Ground state of 8 particles with the Riesz repulsion 1/r⁶ in a 3D harmonic trap

8 identical classical particles move in 3 dimensions, each with the energy U = ρ²/2 at distance ρ from the centre. Each of the 28 pairs adds v = 1/r⁶, with r the straight-line distance. Enclose the lowest energy E₀ over all configurations.

Bounds are rounded outwards (lower ones down, upper ones up). Gaps come from the printed bounds, and shares of the gap are rounded so that they add up.

The tangent in r² at r = 1.63 gives v ≥ 0.21327 − 0.060204r² (rounded outwards). As Σ_pairs r² ≤ 8 Σρ², each particle is left with U − 0.481632ρ² ≥ 0, and E₀ ≥ 5.97.

The best of 600 numerical descents (point group D2d), with its particles grouped by ρ, and with distances and energies from the unrounded positions:
particles | ρ | nearest r | ΣU | Σv within
8 | 1.11 to 1.26 | 1.394 | 5.615 | 1.872
The total, verified and rounded up, gives E₀ ≤ 7.487.

Let K(x, x′) = Σ_m K_m(ρ, ρ′) P_m(cos γ), with Legendre polynomials of the angle γ at the centre. If each K_m is a positive semidefinite form in a few functions of ρ, then Σ_ij K, with i = j included, is a sum of squares. Subtracting it and sharing the one-body terms among the pairs gives E₀ ≥ 28 min [v − 2K(x, x′) + W(x) + W(x′)] with W = [U − K(x, x)]/7. With functions adapted to the trial configuration above, a semidefinite program picks K at sampled positions, and the minimum is then bounded rigorously on small cells, and far out by the growth of U. Its dual, the relaxed optimum, is a pair distribution that no configuration need have. The table gives its (uncertified) particle count and mean ρ. Gaps are relative to 8a|v′(a)| = 6.66, with a = 1.39 the median nearest distance.
functions for m = 0, 1, … | relaxed optimum | lower bound | gap | seconds
3 1 | 8 at 1.07 | 6.14 | 20% | 7.0
3 1 1 1 | 8 at 1.06 | 6.556 | 14% | 7.4
4 2 2 1 1 | 8 at 1.16 | 7.386 | 1.5% | 7.2
4 3 2 2 1 1 1 | 8 at 1.18 | 7.394 | 1.4% | 7.2
5 4 3 3 2 2 1 1 1 | 8 at 1.18 | 7.417 | 1.1% | 5.9

A harmonic costs nothing on a thin shell where its own sum vanishes. On the trial's largest row, the unrounded angles give Σ_ij P_m(cos γ) = 0, 0.26, 0.0001, 8.01, 23.18, 3.29, 3.67, 6.05 for m = 1 to 8. Of the best kernel's gap of 0.070 (with shares from unrounded values), 42% is the trial's Σ_ij K, led by m = 2 (22%) and m = 7 (20%). Passing from sampled positions to whole cells loses 2%, and the rest is pairs above the minimum.

In all, 7.417 ≤ E₀ ≤ 7.487, a gap of 1.1% against the tangent's 23%.